The saturation field of the Hubbard model on the honeycomb lattice with second-neighbour bonds

Spin-½ electrons move on an infinite two-dimensional lattice with sites A and B in each cell. Each cell's bonds, with the far end's cell offset in brackets, are of two types:
  α (first neighbours): A–B, B–A(1,0), B–A(0,1), with t = 1
  β (second neighbours): A–A(1,0), B–B(1,0), A–A(0,1), B–B(0,1), A–A(1,−1), B–B(1,−1), with t = −0.5
Each site has nine bonds.

  H = −Σ_bonds t T_ij + Σ_sites U d_i,

with T_ij = Σ_σ (c†_iσ c_jσ + h.c.), n_i = n_i↑ + n_i↓ and d_i = n_i↑ n_i↓. Here U = 4. There is n = 1 electron per site. A field adds −ω times the total Sᶻ. What is the least ω = ω_c at which the state with all spins up is a ground state?

Bounds are rounded outwards (lower ones down, upper ones up), and Lanczos's values of Δ up. Percentages come from the printed bounds.

A lower bound on ω_c. The polarized state cannot hop, and is an eigenstate of H with energy 0 per site. If one flipped spin changes H by Δ, a dilute gas of them wins for ω < −Δ. Apply S⁻_A − S⁻_B, summed over the cells R with phase exp(ik·R) at k = (0, π). Lanczos's recursion from this state has the diagonal elements 0, 4, 4, 4, 4 and squared couplings 12, 73/3, 2855/219, ≈19.112. Numbers marked ≈ are rounded from exact fractions, which the later steps use. Two vectors give Δ = 2 − √(4 + 12) ≤ −2.0000, and further ones −3.1734, −3.5531 and −3.7672.
A larger basis has every configuration, up to translation, that H reaches in a few steps from a flip within one site. With 128 of them, the lowest Δ is about −2.572 at k = (0, 0), −3.398 at (0, π/2), −3.825 at (0, π), −3.542 at (π/3, −π/3), −3.485 at (2π/3, −2π/3), −3.663 at (2π/3, 2π/3) and −3.772 at (π, π/2). At k = (0, π) the proved bounds are:
steps | configurations | ω_c is at least
1 | 20 | 2.5798
2 | 62 | 3.5269
3 | 128 | 3.8249
4 | 218 | 3.9400
6 | 470 | 4.0176
8 | 818 | 4.0394
The flip can also fall apart. A hole at k = (0, 0) changes H by at most −6.0000, and a distant down electron at k = (0, π) by at most 2.0000, so ω_c ≥ 4, which is no better.

An upper bound. Spread the terms of one cell of H − ωSᶻ − μ Σ n_i over equivalent places in a cluster operator h, or in several (I, II, …). The whole is then a positive sum of symmetric copies of these, so if all spins up is lowest in each, it is an exact ground state. The table has the least ω for which this was proved, with each type of term's total shared equally and with the shares optimized. In equal sharing, each of several clusters counts once for every symmetric copy that it has per cell. All sites are equivalent. Sites are named by position, so B10 is site B of cell (1,0).
row | sites | bonds | equal weights | optimized | excess over 4.0394 | seconds
(a) | A00 B00; A00 A01 | 1α; 1β | 16.111 | 10.166 | 152% | <0.1
(b) | A00 B00 A01 | 2α 1β | 8.481 | 7.003 | 73% | 0.1
(c) | A00 B00 A01 A10 | 3α 3β | 5.372 | 5.372 | 33% | <0.1
(d) | A01 B01 A10 B10 A11 | 4α 4β | 6.812 | 6.107 | 51% | 0.2
(e) | A00 B00 A01 B01 A10 | 4α 4β | 6.451 | 5.262 | 30% | 0.3
(f) | B00 A01 B01 A10 B10 A11 | 6α 6β | 5.957 | 5.957 | 47% | 0.4
(g) | A01 B01 A02 B10 A11 B11 | 5α 6β | 6.380 | 5.027 | 24% | 0.6
(h) | A00 B00 A01 B01 A10 B10 A11 | 7α 8β | 5.857 | 5.128 | 27% | 2
(i) | A01 B01 A02 B02 B10 A11 B11 | 6α 8β | 6.329 | 4.969 | 23% | 4

Row (a), with sites numbered from 1 as listed, has bonds α 12 in I and β 12 in II. At ω = 10.17 and μ = 1.1, take
  h on I = −3 T_12 + 4.001(d_1 + d_2)/2 − 0.953(n_1 + n_2)/2 − 10.168(Sᶻ_1 + Sᶻ_2)/2.
  h on II = 3 T_12 + 3.999(d_1 + d_2)/2 − 1.247(n_1 + n_2)/2 − 10.172(Sᶻ_1 + Sᶻ_2)/2.
All spins up has −6.037 and −6.333. With Sᶻ lower by ½, 1, 3/2, … the lowest levels exceed that by about 0.02, 0.001, 5.10, 10.17 on I; 0.17, 0.003, 5.25, 10.17 on II. So ω_c ≤ 10.17. The table's 10.166 has a separate certificate, not shown, with less rounded coefficients.

Row (b) has bonds α 12 23, β 13. At ω = 7.01 and μ = 2.731, take
  h = −3(T_12 + T_23)/2 + 3 T_13 + 7.823(d_1 + d_3)/2 + 0.177 d_2 − 4.643(n_1 + n_3)/2 − 0.819 n_2 − 11.171(Sᶻ_1 + Sᶻ_3)/2 − 2.849 Sᶻ_2.
All spins up has −12.472. The levels exceed that by about 0.06, 0.005, 0.02, 3.32, 9.42, 14.02. So ω_c ≤ 7.01. The table's 7.003 has a separate certificate.

Row (e) has bonds α 12 23 25 34, β 13 15 24 35. At ω = 5.27 and μ = 3.571, take
  h = −1.828(T_12 + T_25)/2 − 1.03 T_23 − 0.142 T_34 + 1.912(T_13 + T_35)/2 + 0.944 T_15 + 0.144 T_24 + 3.772(d_1 + d_5)/2 + 2.05 d_2 + 2.141 d_3 + 0.037 d_4 − 3.402(n_1 + n_5)/2 − 1.852 n_2 − 1.9 n_3 + 0.012 n_4 − 4.965(Sᶻ_1 + Sᶻ_5)/2 − 2.619 Sᶻ_2 − 2.739 Sᶻ_3 − 0.217 Sᶻ_4.
All spins up has −12.412. The levels exceed that by about 0.002, 0.003, 0.005, 0.08, 0.16, 0.46, 2.82, 5.27, 8.17, 10.54. So ω_c ≤ 5.27. The table's 5.262 has a separate certificate.

Row (g) has bonds α 12 23 25 45 56, β 13 15 24 26 35 46. At ω = 5.03 and μ = 3.642, take
  h = −1.984(T_12 + T_23 + T_45 + T_56)/4 − 1.016 T_25 + 0.968(T_13 + T_46)/2 + 2.032(T_15 + T_24 + T_26 + T_35)/4 + 3.262(d_1 + d_3 + d_4 + d_6)/4 + 4.738(d_2 + d_5)/2 − 3.153(n_1 + n_3 + n_4 + n_6)/4 − 4.131(n_2 + n_5)/2 − 5.091(Sᶻ_1 + Sᶻ_3 + Sᶻ_4 + Sᶻ_6)/4 − 4.969(Sᶻ_2 + Sᶻ_5)/2.
All spins up has −12.314. The levels exceed that by about 0.04, 0.001, 0.02, 0.09, 0.20, 0.55, 1.44, 2.58, 3.73, 5.54, 8.11, 10.06. So ω_c ≤ 5.03. The table's 5.027 has a separate certificate.

Row (i) is best, and equal weights reach only 5.372. Result: 4.0394 ≤ ω_c ≤ 4.969. So no larger complex can lie more than 0.9296 per flip below the best of the trial states. The upper bound comes from row (i), by a separate certificate that is not shown.